# Onsager's bound, improved by the squares of the random-phase approximation: one Cl–O σ bond and two lone pairs of dichlorine monoxide with its O–Cl3 bond stretched to 2.75 Å

Dichlorine monoxide (Cl₂O, SMILES ClOCl, with its heavy atoms numbered from the left), with its O–Cl3 bond stretched from 1.69 to 2.75 Å. It lies in the xy plane. We keep 6 electrons in 6 localized RHF/cc-pVDZ orbitals, and freeze the other 36. Filled in the mean field: 1 = p(Cl3), 2 = pz(Cl3), 3 = σ(O–Cl3). Empty: 4 = σ*(O–Cl3), 5 = outer d(Cl3), 6 = outer d′(Cl3). Outer orbitals lie beyond the valence shells. The exchange integrals (pq|pq) listed below are rounded up, to keep the repulsion positive.

H = Σ h_pq E_pq + ½ Σ (pq|rs) (E_pq E_rs − δ_qr E_ps), where E_pq = a†_p↑ a_q↑ + a†_p↓ a_q↓. It is defined by these rounded integrals, in millihartree, with h_pq = h_qp and (pq|rs) = (qp|rs) = (rs|pq). Any others are zero.
h11 = −2565, h22 = −2565, h33 = −2163, h44 = −2021, h55 = −1639, h66 = −1639, h13 = −1, h16 = −8, h25 = 2, h34 = 440, h46 = −1
(11|11) = 533, (11|22) = 474, (11|33) = 327, (11|44) = 319, (11|55) = 534, (11|66) = 534, (22|22) = 533, (22|33) = 327, (22|44) = 319, (22|55) = 534, (22|66) = 534, (33|33) = 425, (33|44) = 419, (33|55) = 332, (33|66) = 332, (44|44) = 426, (44|55) = 325, (44|66) = 325, (55|55) = 596, (55|66) = 559, (66|66) = 596
(12|12) = 30, (13|13) = 14, (14|14) = 15, (15|15) = 91, (16|16) = 91, (23|23) = 14, (24|24) = 15, (25|25) = 91, (26|26) = 91, (34|34) = 198, (35|35) = 7, (36|36) = 7, (45|45) = 7, (46|46) = 7, (56|56) = 19
(11|16) = 3, (11|25) = −1, (11|34) = −131, (11|36) = −1, (11|46) = 2, (22|16) = 2, (22|25) = −1, (22|34) = −131, (22|36) = 1, (22|46) = −2, (33|16) = 1, (33|34) = 57, (44|16) = 1, (44|34) = 70, (55|13) = −1, (55|16) = 3, (55|25) = −2, (55|34) = −137, (66|16) = 4, (66|25) = −2, (66|34) = −137
(12|35) = 1, (12|45) = −2, (13|14) = −14, (13|16) = −3, (13|25) = 3, (14|16) = 4, (14|25) = −4, (14|34) = −1, (15|23) = 4, (15|24) = −4, (15|26) = 50, (15|56) = 1, (16|25) = −50, (16|34) = −1, (23|24) = −14, (23|26) = 4, (24|26) = −4, (35|45) = −6, (36|46) = −6

Proved bounds are rounded outwards, the gaps between them come from the printed numbers, and a number after “at most” is rounded up. Means, estimates and other approximate numbers below are rounded one at a time, so a list of them can miss its exact total in the last digit, and one that shows as zero may just be small. The bounds and gains that are used to compare choices come from unrounded coefficients, so a proof with rounded ones can differ from them. Choices that are combined are tuned again together, so their gains do not simply add.

The aim is to bound the lowest energy E of 6 electrons from below, by writing H as nonnegative operators plus a one-electron operator. Write E12 for E_pq with p = 1 and q = 2, n1 = E11, T12 = E12 + E21 and |A|² = A†A.

## The repulsion as a sum of squares

Measure the densities from their mean-field values: δn1 = n1 − 2, δn2 = n2 − 2, δn3 = n3 − 2, δn4 = n4, δn5 = n5 and δn6 = n6. Let X_pq be δn_p for p = q and T_pq for p < q, and W = ½ Σ (pq|rs) X_pq X_rs, summed over p ≤ q and r ≤ s. Then H − W = Σ h_pq E_pq + J − S. Here J is the mean field's Hartree potential less its Hartree energy, and S = ½ Σ (pr|rq) E_pq is the self-interaction:
J = −7494 + 2668 n1 + 2668 n2 + 2158 n3 + 2114 n4 + 2800 n5 + 2800 n6 + 12 T16 − 4 T25 − 410 T34
S = 387 n1 + 387 n2 + 332.5 n3 + 334 n4 + 405.5 n5 + 405.5 n6 − 0.5 T13 + 4 T16 − 1.5 T25 + 43.5 T34 + 0.5 T36

Completing the square in each X in turn (a Cholesky factorization) writes W as a sum of squares of Hermitian operators, whose weights are all positive: δn1 267, δn2 56, δn3 106, δn4 6.4, δn5 14, δn6 13, T12 15, T13 7.0, T14 0.48, T15 46, T16 45, T23 6.9, T24 0.50, T25 32, T26 32, T34 24, T35 3.5, T36 3.5, T45 0.91, T46 0.91, T56 9.5. Dropping W, as Onsager did, leaves
H ≥ −7494 − 284 n1 − 284 n2 − 337.5 n3 − 241 n4 + 755.5 n5 + 755.5 n6 − 0.5 T13 − 0.5 T25 − 13.5 T34 − 0.5 T36 − T46
A one-electron operator is least when the lowest eigenvectors of its matrix are filled with two electrons each. Its eigenvalues, rounded down, are −339.4, −284.1, −284, −239.2, 755.5 and 755.5, so E ≥ −7494 − 2·339.4 − 2·284.1 − 2·284 = −9309. Here and below, weights and slacks are shown rounded, but the weights' signs and the bounds on the eigenvalues were checked in exact arithmetic.

## A trial state

H is small enough to diagonalize numerically, so we use the ground state and its energy to choose a short trial state, allowing up to seven configurations and 26 determinants in all. For an upper bound, mix these configurations, where |↑↑20↓↓⟩ means a†_1↑ a†_2↑ a†_3↑ a†_3↓ a†_5↓ a†_6↓ acting on the vacuum, and so on:
φ1 = |222000⟩
φ2 = |220200⟩
φ3 = 2|↑↑20↓↓⟩ − |↑↓20↑↓⟩ − |↑↓20↓↑⟩ − |↓↑20↑↓⟩ − |↓↑20↓↑⟩ + 2|↓↓20↑↑⟩
φ4 = 2|↑↑02↓↓⟩ − |↑↓02↑↓⟩ − |↑↓02↓↑⟩ − |↓↑02↑↓⟩ − |↓↑02↓↑⟩ + 2|↓↓02↑↑⟩
φ5 = |022002⟩
φ6 = |202020⟩
φ7 = |022020⟩
The determinant |222000⟩ has the energy −2·2565 − 2·2565 − 2·2163 + 533 + 533 + 425 + 4·474 + 4·327 + 4·327 − 2·30 − 2·14 − 2·14 = −8699. By the Slater–Condon rules, the lower triangle of ⟨φi|H + 8699|φj⟩ is
φ1: 0
φ2: 198, 217
φ3: −600, 0, 27432
φ4: 0, −600, 2376, 30108
φ5: 91, 0, −300, 0, 2067
φ6: 91, 0, −300, 0, 0, 2067
φ7: 91, 0, −300, 0, 19, 30, 2067
Take ψ = 100 φ1 − 58 φ2 + 2 φ3 − φ4 − 4 φ5 − 4 φ6 − 4 φ7. Then ⟨ψ|H + 8699|ψ⟩ = −1849296 and ⟨ψ|ψ⟩ = 13472, so E ≤ −8699 − 1849296/13472 ≤ −8836.2.

## Where the slack is

Dropping W treats every X as if it could stay at zero. But in |222000⟩ a transition density T_ia, from an orbital i to an emptier orbital a, has ⟨T_ia²⟩ = n_i − n_a, so the loss should be near ½ Σ (n_i − n_a)(ia|ia) = 15 + 91 + 91 + 15 + 91 + 91 + 198 + 7 + 7 = 606. The bounds are in fact about 472.8 apart, of which ⟨W⟩ in ψ is 403.7, and 69.0 is the one-electron operator's mean in ψ above its minimum. Rounding accounts for the remaining 0.1.

## Squares that nearly vanish on the ground state

The de-excitation E_ia gives zero on the mean-field state, so a square built around it wastes little. With a little T_ia added, w E_ia + c T_ia = (w + c) E_ia + c E_ai has the form of an annihilation operator of the random-phase approximation. For any C = Σ c_pq X_pq and w > 0,
|w E_ia + C|²/w = w E_ai E_ia + ½ (T_ia C + C T_ia) + C²/w + ½ [E_ai − E_ia, C].
The two middle terms come out of W. The commutator is a one-electron operator, by [E_pq, E_rs] = δ_qr E_ps − δ_ps E_rq. The first term has to be paid for by the gap between the two orbitals' levels, which are the coefficients of n_i and n_a in the bound on H above. The operator E_ai E_ia is at most 2, and vanishes if a is empty or i is full, so for any split w = u + v with u, v ≥ 0,
2u (2 − n_i) + 2v n_a − w E_ai E_ia ≥ 0.
Subtracting this from H raises level i by 2u and lowers level a by 2v. For an estimate take C = c T_ia alone. It uses up the term ½ K T_ia² of W, where K = (ia|ia), when c + c²/w = K/2, and its commutator c (n_a − n_i) then gains c for each electron that i has more than a. The levels meet when 2w + 2c reaches their gap Δ, which gives c = KΔ/(2K + 2Δ).

| excitation i → a | K | Δ | c | w | estimated gain |
| --- | --- | --- | --- | --- | --- |
| 1 → 4 | 15 | 43 | 5.6 | 16 | 11 |
| 1 → 5 | 91 | 1039.5 | 42 | 478 | 84 |
| 1 → 6 | 91 | 1039.5 | 42 | 478 | 84 |
| 2 → 4 | 15 | 43 | 5.6 | 16 | 11 |
| 2 → 5 | 91 | 1039.5 | 42 | 478 | 84 |
| 2 → 6 | 91 | 1039.5 | 42 | 478 | 84 |
| 3 → 4 | 198 | 96.5 | 32.4 | 16 | 65 |
| 3 → 5 | 7 | 1093 | 3.5 | 543 | 7 |
| 3 → 6 | 7 | 1093 | 3.5 | 543 | 7 |

Excitations that share an orbital have to share its distance from the Fermi level, so begin with the best set that share none, leaving out any that gains under a tenth as much as the largest. That is 1 → 5, 2 → 6 and 3 → 4, for an estimated gain of 233. Once T_ia² is used up, W can stay positive only if its other terms with T_ia go too. So each further X_pq enters C with about (ia|pq)/(1 + 2c/w), less whatever any other squares already take of that coupling. Since all the levels have to fit around one Fermi level, we take w and its split into u and v from a numerical optimization of every coefficient, and then tune them to suit this rule for C.

For 1 → 5 take u = 0 and v = 450:
900 n5 − 450 E51E15 ≥ 0
|450 E15 + C15|²/450 ≥ 0, with C15 = 40.7 T15 + 3 T23 − 3 T24 + 21.2 T26 + T56
½ [E51 − E15, C15] = −40.7 n1 + 40.7 n5 − 0.5 T16

For 2 → 6 take u = 0 and v = 450:
900 n6 − 450 E62E26 ≥ 0
|450 E26 + C26|²/450 ≥ 0, with C26 = 40.7 T26 + 21.2 T15 + 3 T23 − 3 T24
½ [E62 − E26, C26] = −40.7 n2 + 40.7 n6 + 1.5 T36 − 1.5 T46

For 3 → 4 take u = 18 and v = 0:
72 − 36 n3 − 18 E43E34 ≥ 0
|18 E34 + C34|²/18 ≥ 0, with C34 = 33.9 T34 − 27 δn1 − 27 δn2 + 12 δn3 + 15 δn4 − 29 δn5 − 29 δn6
½ [E43 − E34, C34] = −33.9 n3 + 33.9 n4 − 1.5 T34

Subtract all these nonnegative operators from H. An exact Cholesky factorization confirms that what remains of W is still a sum of squares. Its terms in the T_ia² are roughly
7.5 T14² + 0.12 T15² + 46 T16² + 7.5 T24² + 46 T25² + 0.12 T26² + 1.3 T34² + 3.5 T35² + 3.5 T36²
Dropping it leaves
H ≥ −7566 − 243.3 n1 − 243.3 n2 − 267.6 n3 − 274.9 n4 − 185.2 n5 − 185.2 n6 − 0.5 T13 + 0.5 T16 − 0.5 T25 − 12 T34 − 2 T36 + 0.5 T46
Its eigenvalues, rounded down, are −283.9, −258.8, −243.4, −243.3, −185.2 and −185.2, so E ≥ −7566 − 2·283.9 − 2·258.8 − 2·243.4 = −9138.2.

The lower bound is at most 302.0 below the upper bound. Evaluating each nonnegative part in ψ shows where that slack lies.

| part | slack |
| --- | --- |
| the bound on E51E15 | 4.2 |
| the square for 1 → 5 | 3.4 |
| the bound on E62E26 | 3.1 |
| the square for 2 → 6 | 7.3 |
| the bound on E43E34 | 9.0 |
| the square for 3 → 4 | 2.2 |
| what remains of W | 211.7 |
| the one-electron part | 61.1 |

## What to add next

- A square for another excitation takes its exchange integral out of W, but competes for the same gaps.
- The bound on E_ai E_ia is loose when both electrons have moved from i to a. Squares of pair operators can put that slack to use. A plain square leaves a loss of K − 2c = K²/(K + Δ), which is roughly twice the pair's true correlation energy, so they should win back about half of that.
- Any sum q of the δn is an integer, so q(q + 1) ≥ 0 and q(q − 1) ≥ 0. Subtracting a multiple of the first spends some of W to lower those orbitals' levels, and of the second to raise them, which can leave more room for u and v.
- A leftover term in T_ia lets the one-electron part mix i and a without paying any repulsion. Centring the squares on another density adds that density's potential, which can cancel the term.

With every coefficient optimized numerically, the inequalities used so far would give about −9137.0. The table has a selection of candidates. Of the other excitations, we try only the five with the largest estimated gains. The last column is how much each candidate would add to that, optimized in the same way (computed, not proved).

| candidate | evidence | gain |
| --- | --- | --- |
| a square for 1 → 4 | what remains of W's T14² term is 11 in ψ, and level 4 is now 32 below level 1 | 1.1 |
| a square for 1 → 6 | what remains of W's T16² term is 86 in ψ, and level 6 is now 58 above level 1 | 1.7 |
| a square for 2 → 4 | what remains of W's T24² term is 11 in ψ, and level 4 is now 32 below level 2 | 1.1 |
| a square for 2 → 5 | what remains of W's T25² term is 86 in ψ, and level 5 is now 58 above level 2 | 1.7 |
| a square for 3 → 5 | what remains of W's T35² term is 5 in ψ, and level 5 is now 82 above level 3 | 6.3 |
| pair squares for 1 → 5 | ½ K²/(K + Δ) ≈ 3.7 | 1.2 |
| pair squares for 2 → 6 | ½ K²/(K + Δ) ≈ 3.7 | 1.2 |
| pair squares for 3 → 4 | ½ K²/(K + Δ) ≈ 66.6 | 0.0 |
| a downward shift of levels 1 and 5 | now at −243 and −185 | 1.7 |
| an upward shift of levels 3 and 4 | now at −268 and −275 | 40.5 |
| new centres | T34 has the coefficient −12, and level 4 is now 7 below level 3 | 60.0 |

Go through the best candidates in order of gain, keeping each that still adds enough to those already kept, up to three now and two more in a second and last round. What counts as enough is set afresh in each round, from its best gain and the distance to the upper bound. Take new centres, for a bound of about −9077.0. We also tried an upward shift of levels 3 and 4 on top of that, but the gain was only 1.9.

After that the others would add: a square for 1 → 4, 2.7; a square for 1 → 6, 59.6; a square for 2 → 4, 2.7; a square for 2 → 5, 59.6; a square for 3 → 5, 4.9; pair squares for 1 → 5, 2.9; pair squares for 2 → 6, 2.9; pair squares for 3 → 4, 8.6; a downward shift of levels 1 and 5, 0.4; an upward shift of levels 3 and 4, 1.9.

Take a square for 2 → 5 and a square for 1 → 6 as well, for a bound of about −8953.7.

## The improved proof

Start again from Onsager's form of H, with new weights and with operators D in place of the C. The weights are found as before, and the D follow the same rule as the C. With that rule and the rounding, the proof can fall short of the optimized bound.

For 1 → 5 take u = 0 and v = 219:
438 n5 − 219 E51E15 ≥ 0
|219 E15 + D15|²/219 ≥ 0, with D15 = 37.4 T15 + 2.6 T23 − 2.6 T24 + 18.6 T26 + 0.8 T56
½ [E51 − E15, D15] = −37.4 n1 + 37.4 n5 − 0.4 T16

For 2 → 6 take u = 0 and v = 219:
438 n6 − 219 E62E26 ≥ 0
|219 E26 + D26|²/219 ≥ 0, with D26 = 37.4 T26 + 18.6 T15 + 2.6 T23 − 2.6 T24 − 0.1 T56
½ [E62 − E26, D26] = −37.4 n2 + 37.4 n6 + 0.05 T25 + 1.3 T36 − 1.3 T46

For 3 → 4 take u = 17 and v = 0:
68 − 34 n3 − 17 E43E34 ≥ 0
|17 E34 + D34|²/17 ≥ 0, with D34 = 33.3 T34 − 26.6 δn1 − 26.6 δn2 + 11.6 δn3 + 14.2 δn4 − 27.8 δn5 − 27.8 δn6 − 0.2 T14
½ [E43 − E34, D34] = −33.3 n3 + 33.3 n4 + 0.1 T13 − 1.3 T34

For 2 → 5 take u = 0 and v = 220:
440 n5 − 220 E52E25 ≥ 0
|220 E25 + D25|²/220 ≥ 0, with D25 = 37.5 T25 − 0.5 δn1 − 0.6 δn2 + 0.1 δn3 + 0.1 δn4 − 1.3 δn5 − 1.2 δn6 + 2 T13 − 2.6 T14 − 18.7 T16 − 0.1 T34
½ [E52 − E25, D25] = −37.5 n2 + 37.5 n5 + 0.35 T25

For 1 → 6 take u = 0 and v = 218:
436 n6 − 218 E61E16 ≥ 0
|218 E16 + D16|²/218 ≥ 0, with D16 = 37.4 T16 + 2.1 δn1 + 1.3 δn2 + 0.8 δn3 + 0.8 δn4 + 2 δn5 + 2.7 δn6 − 2 T13 + 2.6 T14 − 18.5 T25 − 0.6 T34
½ [E61 − E16, D16] = −37.4 n1 + 37.4 n6 − 0.3 T16 − T36 + 1.3 T46

To recentre, replace each X by X − x in the D and in what remains of W, and each E_ia in its square by E_ia − x_ia/2. These squares stay nonnegative, and the commutators don't change. The x are tuned numerically along with the weights, and x_ia tends to have the opposite sign to the leftover coefficient of T_ia:
−0.3 for δn1, −0.3 for δn2, −0.32 for δn3, 0.88 for δn4, 0.02 for δn5, 0.02 for δn6, 0.04 for T13, −0.5 for T34, 0.2 for T36, 0.2 for T46
The old squares minus the new ones is linear in the X, and joins the one-electron part. It is Σ (pq|rs) x_pq (X_rs − ½ x_rs) + ½ Σ w x_ia (T_ia − ½ x_ia). That comes to
97.8819 − 38.96 n1 − 39.36 n2 + 21.3 n3 + 27.4 n4 − 49.08 n5 − 49.04 n6 + 0.54 T13 − 0.06 T14 − 0.42 T16 + 0.64 T25 + 13.23 T34 + 0.2 T36 + 0.2 T46

Subtract all these nonnegative operators from H. An exact Cholesky factorization confirms that what remains of W is still a sum of squares. Its terms in the T_ia² are roughly
7.4 T14² + 0.13 T15² + 0.094 T16² + 7.4 T24² + 0.038 T25² + 0.13 T26² + 0.47 T34² + 3.5 T35² + 3.5 T36²
Dropping it leaves
H ≥ −7464.1181 − 248.16 n1 − 248.46 n2 − 248.9 n3 − 246.9 n4 − 246.48 n5 − 242.34 n6 − 0.06 T13 − 0.06 T14 + 0.28 T16 − 0.26 T25 + 1.03 T34 − 0.6 T36 − 0.8 T46
Its eigenvalues, rounded down, are −249.4, −248.5, −248.2, −246.7, −246.5 and −242.2, so E ≥ −7464.1181 − 2·249.4 − 2·248.5 − 2·248.2 = −8956.3181.

The lower bound is at most 120.2 below the upper bound. Evaluating each nonnegative part in ψ shows where that slack lies.

| part | slack |
| --- | --- |
| the bound on E51E15 | 2.0 |
| the square for 1 → 5 | 7.9 |
| the bound on E62E26 | 1.5 |
| the square for 2 → 6 | 12.2 |
| the bound on E43E34 | 8.5 |
| the square for 3 → 4 | 2.4 |
| the bound on E52E25 | 2.1 |
| the square for 2 → 5 | 7.9 |
| the bound on E61E16 | 1.0 |
| the square for 1 → 6 | 8.0 |
| what remains of W | 64.3 |
| the one-electron part | 2.2 |
| rounding of the total and of the rows above | 0.2 |

## Result

So, rounding outwards, −8956.4 ≤ E ≤ −8836.2 is proved for this Hamiltonian. The window is 120.2 millihartree wide, against the 137.2 by which the upper bound lies below the mean-field determinant. Diagonalizing in floating point gives E ≈ −8843.3, which isn't part of the proof.